Lower bounds from smaller clusters, for a biexciton with hole masses 8 and 1 and electron mass 1

Four point charges move in continuous three-dimensional space, with H = Σ pᵢ²/2mᵢ + Σᵢ<ⱼ qᵢqⱼ/rᵢⱼ and ħ = 1. Particles 1 to 4 have charges +1, +1, −1, −1 and masses 8, 1, 1, 1. E is the bottom of the spectrum, at zero total momentum, with identical particles symmetric in space. Labels such as 13 name groups of particles. Bound E by splitting H.

Bounds are rounded outwards (lower ones down, upper ones up). Gaps, and percentages of them, come from the printed numbers.

If H is split into pieces, E is at least the sum of their ground energies. An attraction −g/r with kinetic energy νk²/2, where the momentum k is conjugate to the separation, has the ground energy −g²/(2ν). An isolated pair has ν = 1/mᵢ + 1/mⱼ:
attracting pairs | g | ν | energy alone
13, 14 | 1 | 1.125 | −4/9
23, 24 | 1 | 2 | −0.25

Drop the repulsions (12, 34) and divide each particle's kinetic energy equally among its attractions. Rounded down, the pairs get ν₁₃ = ν₁₄ = 0.5625; ν₂₃ = ν₂₄ = 1, so E ≥ −½[2 × 1/0.5625 + 2 × 1/1] ≥ −2.7778. Better, particle 1 gives 0.5 to 13 and 0.5 to 14; 2 gives 0.5 to 23 and 0.5 to 24; 3 gives 0.72 to 13 and 0.28 to 23; 4 gives 0.72 to 14 and 0.28 to 24. Then ν₁₃ = ν₁₄ = 0.7825; ν₂₃ = ν₂₄ = 0.78, and E ≥ −½[2 × 1/0.7825 + 2 × 1/0.78] ≥ −2.5601.

At zero total momentum p₁ can be eliminated, and any combination Σcₙpₙ with cⱼ − cᵢ = 1 (and c₁ = 0) is conjugate to the separation of i and j. A semidefinite program picks
k₁₃ = 0.32p₂ + p₃ + 0.12p₄, ν₁₃ = 0.913
k₁₄ = 0.32p₂ + 0.12p₃ + p₄, ν₁₄ = 0.913
k₂₃ = −0.62p₂ + 0.38p₃ − 0.11p₄, ν₂₃ = 1.218
k₂₄ = −0.62p₂ − 0.11p₃ + 0.38p₄, ν₂₄ = 1.218
To three decimals, Σνk² is 1.123p₂² + 1.117p₃² + 1.117p₄² + 0.247p₂·p₃ + 0.247p₂·p₄ + 0.235p₃·p₄, and twice the kinetic energy is 1.125p₂² + 1.125p₃² + 1.125p₄² + 0.25p₂·p₃ + 0.25p₂·p₄ + 0.25p₃·p₄. Unrounded, the latter minus the former is positive semidefinite. So E ≥ −½[2 × 1/0.913 + 2 × 1/1.218] ≥ −1.9164.

A triple can also keep part of a repulsion. Each takes a positive part of the kinetic form, which fixes its three ν (rounded here, with their shares of the isolated values; the rest of each is spent in triples that lack that pair). Its energy is at least inf (hφ)/φ for its Hamiltonian h and any φ > 0 (Barta). Here log φ is a polynomial of 255 terms in compactified distances, and Bernstein expansions verify the infimum. With optimized shares:
134: potential −0.61/r₁₃ − 0.61/r₁₄ + 0.66/r₃₄, with ν₁₃ = 0.5884 (52%), ν₁₄ = 0.5884 (52%), ν₃₄ = 0.6231 (31%). Its pair 13 alone would have −0.3162, and the triple is above −0.32018.
234: potential −0.36/r₂₃ − 0.36/r₂₄ + 0.34/r₃₄, with ν₂₃ = 0.6829 (34%), ν₂₄ = 0.6829 (34%), ν₃₄ = 0.0306 (1.5%). Its pair 23 alone would have −0.09489, and the triple is above −0.11392.
123 (and likewise 124): potential −0.39/r₁₃ − 0.64/r₂₃ + 0.5/r₁₂, with ν₁₃ = 0.5109 (45%), ν₂₃ = 1.0566 (53%), ν₁₂ = 0.1528 (14%). Its pair 23 alone would have −0.1938, and the triple is above −0.19676.
So E ≥ −0.32018 − 0.11392 − 2 × 0.19676 ≥ −0.8277.

Alternatively, keep all six forces. At each distance R of its nuclei, a hydrogen molecule's electrons lie above the clamped curve W(R), which includes 1/R and is bounded below separately. Let −ε(s) be the resulting lower bound on the nuclear motion sk²/2 + W, so that ε(0) = 1.1746. Let 3 and 4 play the molecule's electrons, with an inverse mass of at least a = 1, and keep only the relative motion of 1 and 2, whose inverse masses, rounded down, add up to ν = 1.125. Scaling gives s = ν/a ≥ 1.1, and E ≥ −ε/a = −1.0118/1 ≥ −1.0118. Better, give a share θ of the whole potential to this molecule, with a = 0.9975, and the rest to a second, of opposite charges, in which 1 and 2 play the electrons, with inverse mass b = 0.125. What is left lets the nuclei vibrate with s = (1.125 − 2b)/a ≥ 0.87 and (2 − 2a)/b ≥ 0.04. So E ≥ −1.0118θ²/a − 1.1181(1 − θ)²/b, whose maximum, near θ = 0.898, is at least −0.9111. The value ε = 1.0118 isn't set by the well, but is all that is proved about W beyond R = 170.

From above, 200 correlated Gaussians give E ≤ −0.7245, in ball arithmetic. Relative to that energy:
pieces | E ≥ | gap | seconds
pairs, equal shares | −2.7778 | 283% | –
pairs, tuned shares | −2.5601 | 253% | –
pairs, mixed momenta | −1.9164 | 165% | 0.02
triples | −0.8277 | 14% | 52
one hydrogen molecule | −1.0118 | 40% | –
two hydrogen molecules | −0.9111 | 26% | –
Thus −0.8277 ≤ E ≤ −0.7245, from the row for triples. Triples close 91% of the gap that pairs leave.

The rest is uncertified. The triples' own trial energies add up to −0.8210, so up to about 6.5% of their gap comes from bounding them, and the rest from the splitting. With the repulsions dropped, the best triples would give about −1.85. In the Gaussian state the repulsion is 0.316 (12) and 0.328 (34), or 54% of the pairs' gap of 1.1919. Each triple's mean in that state exceeds its bound. The last column is the loss, relative to |E|, of the best splitting without that triple and its copies.
triple | mean | excess, over all copies | loss without it
134 | −0.29139 | 0.02879 | 26%
234 | −0.08541 | 0.02851 | 14%
123 (×2) | −0.17386 | 0.04580 | 63%

The relaxations' optimal ⟨1/r⟩, beside the Gaussian state's:
pairs | coupling | pairs' optimum | triples' optimum | Gaussians
12 | +1 | dropped | 0.29 | 0.316
13, 14 | −1 | 1.10 | 0.66 | 0.641
23, 24 | −1 | 0.821 | 0.44 | 0.405
34 | +1 | dropped | 0.26 | 0.328